Freezing one spin at a time: a lower bound for a C₁₄H₁₄ dianion with one hexagon in the Hubbard model

The neutral parent is C₁₄H₁₄, with the SMILES [CH2]C(=C)C(C([CH2])=C)=C1C=CC=CC1=C. Its 14 carbons, numbered in that order, have one π orbital each, and the 14 bonds are 1–2–3, 4–5–6, 8–9–…–14, 2–4, 4–8, 5–7 and 8–13. The Hamiltonian is H = −t Σ hᵢⱼ + U Σ nᵢ↑nᵢ↓, where hᵢⱼ = Σσ (c†ᵢσ cⱼσ + h.c.) hops along a bond. Here t = 1 and U = 4, so energies are in units of t.

We bound E₀, the lowest energy of this finite lattice model with 16 π electrons, from below using only 14×14 matrices.

Bounds are rounded outwards (lower ones down, upper ones up), unless marked “about”. Gaps and percentages come from the printed numbers.

The Hückel levels are ±2.3542, ±1.9145, ±1.4142, ±1.2614, ±1.0713, ±0.2322 and 0 (twice), so 16 free electrons close a shell below a gap of 0.2322. Minimizing the one-body part and the interaction separately gives about −8.50. From above, the best determinant found, which breaks spin symmetry with |n↑ − n↓| up to 0.86, gives −0.055 and a matrix-product state of bond dimension 200 gives E₀ ≤ −1.814, a correlation energy of 1.759.

Every multiplet has a state with eight electrons of each spin. Write H = H↑ + H↓, where H↑ has the up spins' one-body terms and half of the interaction. The down electrons don't move in H↑ (a Falicov–Kimball model), so its minimum is found by freezing them on eight atoms, raising those by 2, and filling the lowest eight levels. H↓ has the same minimum. There are 3,003 patterns, in 927 symmetry classes, and all were bounded in interval arithmetic in 0.1 s. These are the lowest eight and the highest two. A bond is cut if just one of its ends holds a frozen electron.

frozen on | equivalent patterns | bonds cut | moving electrons there | energy ≥
{2, 5, 8, 10, 11, 12, 13, 14} | 1 | 9 | 2.72 | −1.8829
{2, 5, 8, 9, 10, 12, 13, 14} | 1 | 9 | 2.72 | −1.8610
{2, 4, 5, 8, 10, 12, 13, 14} | 1 | 8 | 2.69 | −1.8228
{2, 5, 8, 9, 10, 11, 13, 14} | 1 | 9 | 2.73 | −1.7987
{2, 5, 8, 9, 10, 11, 12, 14} | 1 | 10 | 2.77 | −1.7976
{2, 4, 5, 8, 10, 11, 12, 14} | 1 | 9 | 2.73 | −1.7544
{2, 5, 8, 9, 11, 12, 13, 14} | 1 | 9 | 2.75 | −1.7542
{2, 4, 5, 8, 9, 10, 11, 13} | 1 | 7 | 2.70 | −1.7486
{1, 3, 6, 7, 9, 10, 12, 14} | 1 | 9 | not unique | −0.1786
{1, 3, 6, 7, 10, 11, 12, 14} | 1 | 7 | not unique | −0.1535

With {2, 5, 8, 10, 11, 12, 13, 14} frozen, the filled levels are −1.438, −0.825, −0.732, −0.128, 0 (twice), 0.323 and 0.917, and the next is 2.030. Before rounding, the filled levels add up to the table's first energy, so E₀ ≥ 2×(−1.8829) = −3.7658. That closes 71% of the distance from −8.50 to the upper bound and leaves 111% of the correlation energy.

Nothing yet makes the frozen and the moving electrons share one density, as the two spins do at Sᶻ = 0 in any multiplet. Adding Σ wᵢ(nᵢ↑ − nᵢ↓) to H↑ and subtracting it from H↓ leaves H unchanged, and keeps the halves mirror images. A moving electron now pays wᵢ and a frozen one −wᵢ. The table gives mean densities per spin and atom for the pattern above, each rounded on its own, and tuned values of w, with w₁ = 0.

equivalent atoms | frozen | moving | trial state | w
1, 3, 6, 7 | 0 | 0.91 | 0.54 | 0
2, 5 | 1 | 0.24 | 0.56 | −0.23
4 | 0 | 0.82 | 0.64 | −0.14
8 | 1 | 0.29 | 0.58 | −0.2
9 | 0 | 0.82 | 0.58 | −0.16
10 | 1 | 0.32 | 0.59 | −0.16
11 | 1 | 0.51 | 0.56 | −0.17
12 | 1 | 0.37 | 0.60 | −0.13
13 | 1 | 0.51 | 0.58 | −0.22
14 | 1 | 0.23 | 0.61 | 0

lowest patterns now | bonds cut | filled levels' sum ≥ | Σw over the pattern | energy ≥
{1, 2, 3, 5, 6, 8, 11, 14} | 9 | −2.1219 | −0.83 | −1.2919
{1, 3, 5, 8, 9, 10, 12, 13} | 9 | −2.3902 | −1.1 | −1.2902
{1, 3, 5, 8, 10, 11, 12, 13} | 9 | −2.3996 | −1.11 | −1.2896
{1, 4, 6, 9, 10, 11, 12, 13} | 8 | −2.2679 | −0.98 | −1.2879
{1, 2, 3, 4, 6, 10, 13, 14} | 7 | −2.0369 | −0.75 | −1.2869
{1, 3, 5, 9, 10, 11, 12, 13} | 8 | −2.3568 | −1.07 | −1.2868

So E₀ ≥ 2×(−1.2919) = −2.5838, and the gap shrinks by 61%, to 44% of the correlation energy. For other U and electron numbers N the same steps give:

U | N | a lowest pattern at w = 0 | bonds cut | E₀ ≥ | with tuned w | E₀ ≤ (determinant)
−4 | 16 | {1, 3, 4, 6, 7, 9, 11, 13} | 14 | −41.104 | −40.687 | −38.446
0.5 | 16 | {2, 5, 8, 10, 11, 12, 13, 14} | 9 | −14.581 | −14.256 | −14.127
2 | 16 | {2, 5, 8, 10, 11, 12, 13, 14} | 9 | −9.557 | −8.628 | −7.469
8 | 16 | {2, 4, 5, 8, 10, 12, 13, 14} | 8 | 6.195 | 7.271 | 10.511
16 | 16 | {2, 4, 5, 8, 10, 12, 13, 14} | 8 | 23.548 | 24.330 | 27.537
4 | 14 | {1, 3, 4, 5, 9, 11, 13} | 13 | −8.862 | −8.862 | −6.446
4 | 18 | {2, 4, 5, 8, 9, 10, 11, 12, 13} | 5 | 2.416 | 4.505 | 6.752